Bounds without integrals for a hindered plane rotor

(a) A plane rotor has H = −d²/dθ² + V with V = cos θ, on 2π-periodic functions and in units of its rotational constant. E₀ is its lowest energy. Enclose E₀ between the extremes of local energies.
(b) As in (a), with V = 9 cos θ.

Bounds are rounded outwards (lower ones down, upper ones up). Gaps and percentages come from the rounded numbers as printed.

(a) The ground state has no node, so work among states even in θ. With c = cos θ ∈ [−1, 1], V = c.

The positive function φ = exp(−∫W dθ) has the local energy U = Hφ/φ = V + W′ − W². Barta's inequality gives E₀ ≥ inf U. If φ has finite energy, its energy is an average of U, so E₀ ≤ sup U too.

With W = (bc + a) sin θ, U = b²c⁴ + 2abc³ + (a² − b² + 2b)c² + (−2ab + a + 1)c − a² − b, and inf U is largest near a = −0.731 and b = −0.136. For W = (−17c/120 − 11/15) sin θ,
  W′ = −17c²/60 − 11c/15 + 17/120 and W² = −289c⁴/14400 − 187c³/900 − 497c²/960 + 187c/900 + 121/225
  U = 289c⁴/14400 + 187c³/900 + 15c²/64 + 53c/900 − 713/1800
  U + 49/120 = (c + 1)[(49/1100)(c + 11/21)² + c²(289c/14400 + 7559/52800)] ≥ 0
so E₀ ≥ −49/120 > −0.409.

The same form can make sup U small instead. For W = (−3c/10 − 1) sin θ,
  W′ = −3c²/5 − c + 3/10 and W² = −9c⁴/100 − 3c³/5 − 91c²/100 + 3c/5 + 1
  U = 9c⁴/100 + 3c³/5 + 31c²/100 − 3c/5 − 7/10
  −7/25 − U = (c + 7/8)²[(1 − c)(9c/100 + 213/400) + 1/1280] + (71c/12800 + 959/81920) ≥ 0
so E₀ ≤ −7/25 = −0.28. Here φ is smooth and bounded.

So −0.409 ≤ E₀ ≤ −0.280, a gap of 21% of the zero-point energy (0.622). Numerically (uncertified) E₀ ≈ −0.3785. On the same scale the lower bound misses it by 4.9%, and the upper by 16%.

(b) With c = cos θ ∈ [−1, 1], V = 9c.

With W = (bc + a) sin θ, U = b²c⁴ + 2abc³ + (a² − b² + 2b)c² + (−2ab + a + 9)c − a² − b, and inf U is largest near a = −2.56 and b = −0.517. For W = (−12c/25 − 63/25) sin θ,
  W′ = −24c²/25 − 63c/25 + 12/25 and W² = −144c⁴/625 − 1512c³/625 − 153c²/25 + 1512c/625 + 3969/625
  U = 144c⁴/625 + 1512c³/625 + 129c²/25 + 2538c/625 − 3669/625
  U + 3481/500 = (c + 3/4)²[(c + 1)(144c/625 + 1152/625) + 3/250] + (81/1250)(c + 31/36)² ≥ 0
so E₀ ≥ −3481/500 = −6.962.

The same form can make sup U small instead. For W = (−7c − 10) sin θ,
  W′ = −14c² − 10c + 7 and W² = −49c⁴ − 140c³ − 51c² + 140c + 100
  U = 49c⁴ + 140c³ + 37c² − 141c − 93
  −23/4 − U = −49c⁴ − 140c³ − 37c² + 141c + 349/4 = (c + 19/20)²[(1 − c)(49c + 959/10) + 173/400] + (591c/2000 + 49587/160000) ≥ 0
so E₀ ≤ −23/4 = −5.75. Here φ is smooth and bounded.

So −6.962 ≤ E₀ ≤ −5.750, a gap of 59% of the zero-point energy (2.06). Numerically (uncertified) E₀ ≈ −6.9432. On the same scale the lower bound misses it by 0.91%, and the upper by 58%.